Two-sided bounds on the π ionization energies of N,N-dimethylaniline

N,N-Dimethylaniline, C₈H₁₁N, has the SMILES CN(C)c1ccccc1, whose order numbers its heavy atoms. Its heavy atoms are held planar, with these (x, y, z) in Å and their images under x → −x and y → −y: C1 (0, 1.26, −2.05), N2 (0, 0, −1.32), C4 (0, 0, 0.06), C5 (0, 1.21, 0.80), C6 (0, 1.20, 2.19), C7 (0, 0, 2.91), H on C1 (−0.89, 1.86, −1.82), H on C1 (0, 1.05, −3.12). The other hydrogens lie on the outer bisectors, with C–H = 1.09 Å. π means odd in x. Ĥ is the Coulomb Hamiltonian of 8 of its 12 valence π electrons (58 electrons in all are frozen) in 8 orbitals: π₃² π₄² π₅² π₆² of Hartree–Fock (RHF) in 6-31G, and the lowest 4 of the 5 virtual π combinations closest to the STO-3G space. Its rounded integrals define a finite-basis problem, not the continuum one. Energies are in eV, with totals counted from E(RHF) = −363.640 Eh. The Fock levels are π₃ −13.47 (19% on C4), π₄ −10.88 (33% on N2), π₅ −8.93 (26% each on C5 and C9), π₆ −7.30 (27% on N2), π₇ 6.71 (26% each on C6 and C8), π₈ 6.90 (36% on C4), π₉ 12.78 and π₁₀ 17.74 (53% on H). Percentages are uncertified weights of orbitals on atoms (all H together) and, below, of vectors in excitations i → a of the RHF determinant (only the largest are listed).

ψ is the lowest of 900 ¹A₁ states (in C₂v). Bound the vertical ionization energies I₁ ≤ I₂ ≤ …, counted within each symmetry, to ²B₁ and ²A₂ states of C₈H₁₁N⁺ in the same orbitals, with trial spaces of up to n + 1 holes and n particles (1h, 2h1p, …) and sharp floors under higher levels. Bounds are rounded outwards. Widths are taken from the printed bounds; other table entries, intermediate steps and diagnostics use unrounded values.

As exceptions, the intervals for I + ε and comparisons between bounds come from the printed numbers. In the tables, the Ritz value θ₁ is an upper bound, and so is rounded up.

A converged Temple bound fixes ψ's energy at −1.8096. Counted from there, Ritz values θ_j are upper bounds on I_j. Let W be the Gram matrix of their residuals, with W₁₁ = σ₁². Let β_m be level m + 1, rounded down after an untimed diagonalization and proved by a Cholesky factorization, so that I_(m+1) ≥ β_m. If θ_m < β_m, the eigenvalues of the m×m matrix θ_j δ_jk − W_jk/√((β_m − θ_j)(β_m − θ_k)) are lower bounds on I₁ to I_m (Lehmann; Temple for m = 1).

²B₁ has 1182 states, beginning with 89% π₆ hole, 79% π₄ hole, 64% π₃ hole and 50% π₆² → π₈, and β₁ = 10.15, β₂ = 12.03 and β₃ = 13.33. The bare π₆ hole has θ = 7.295 + 1.810, and 27% of its variance is from 2h1p terms; its largest part is 13% π₅² π₆ → π₇². At 3h2p, θ₁ = 7.219, θ₂ = 10.327, W₁₁ = 3.851, W₂₂ = 5.327 and |W₁₂| = 0.8902. Temple gives I₁ ≥ 7.219 − 3.851/(10.15 − 7.219) ≈ 5.90. For m = 2 the diagonal is 7.219 − 3.851/4.811 = 6.42 and 10.327 − 5.327/1.703 = 7.20, and the coupling 0.8902/√(4.811×1.703) = 0.311, so I₁ ≥ 6.30 and I₂ ≥ 7.30.
space | size | ms | θ₁ | σ₁ | I₁ ≥ (m = 1) | I₁ ≥ (m = 2) | I₁ ≥ (m = 3) | I₂ without β₁ | I₃ without β₂
1h | 3 | 5 | 9.11 | 6.17 | −27.32 | – | – | ≤ 12.69 | ≤ 15.29
2h1p | 35 | 5 | 8.39 | 5.28 | −7.44 | −66.20 | – | [0.87, 11.64] | ≤ 13.53
3h2p | 209 | 9 | 7.22 | 1.96 | 5.90 | 6.30 | 6.53 | [7.30, 10.33] | [8.70, 12.24]
4h3p | 591 | 44 | 7.15 | 1.28 | 6.60 | 6.78 | 6.86 | [9.46, 10.21] | [10.76, 12.08]
5h4p | 976 | 140 | 7.1132 | 0.243 | 7.0936 | 7.1011 | 7.1036 | [10.122, 10.157] | [11.935, 12.034]
6h5p | 1148 | 220 | 7.1124 | 0.126 | 7.1071 | 7.1091 | 7.1098 | [10.1468, 10.1552] | [12.019, 12.031]
At 5h4p, m = 3 is 2.0 times as tight as Temple.

²A₂ has 1170 states, beginning with 87% π₅ hole, 43% π₆² → π₇, 43% π₅ π₆ → π₈ and 39% π₅² → π₇, and β₁ = 13.94, β₂ = 15.09 and β₃ = 15.60. The bare π₅ hole has θ = 8.930 + 1.810, and 31% of its variance is from 2h1p terms; its largest part is 8.8% π₃ π₅ → π₈. At 2h1p, Temple gives I₁ ≥ 9.851 − 4.904²/(13.94 − 9.851) ≈ 3.96.
space | size | ms | θ₁ | σ₁ | I₁ ≥ (m = 1) | I₁ ≥ (m = 2) | I₁ ≥ (m = 3)
1h | 1 | 2 | 10.74 | 5.91 | −0.19 | – | –
2h1p | 33 | 5 | 9.86 | 4.90 | 3.96 | – | –
3h2p | 203 | 9 | 8.88 | 1.79 | 8.24 | −8.19 | –
4h3p | 585 | 38 | 8.81 | 0.969 | 8.62 | 8.64 | 8.66
5h4p | 964 | 130 | 8.7878 | 0.158 | 8.7829 | 8.7837 | 8.7840
6h5p | 1136 | 210 | 8.7875 | 0.0447 | 8.7870 | 8.7870 | 8.7871
At 5h4p, m = 3 is 1.3 times as tight as Temple. At 3h2p, m = 2 is 27 times looser than Temple.

The best bounds, including those from β, compare with Koopmans' theorem (ε is the Fock level, as rounded) as follows, for the distinct tabulated levels enclosed to within 2 eV:
state | largest part | I | width/I | Koopmans' −ε | I + ε
1 ²B₁ | 89% π₆ hole | [7.1098, 7.1124] | 0.037% | 7.30 | [−0.1902, −0.1876]
1 ²A₂ | 87% π₅ hole | [8.7871, 8.7875] | 0.0046% | 8.93 | [−0.1429, −0.1425]
2 ²B₁ | 79% π₄ hole | [10.15, 10.1552] | 0.051% | 10.88 | [−0.7300, −0.7248]
3 ²B₁ | 64% π₃ hole | [12.03, 12.031] | 0.0083% | 13.47 | [−1.440, −1.439]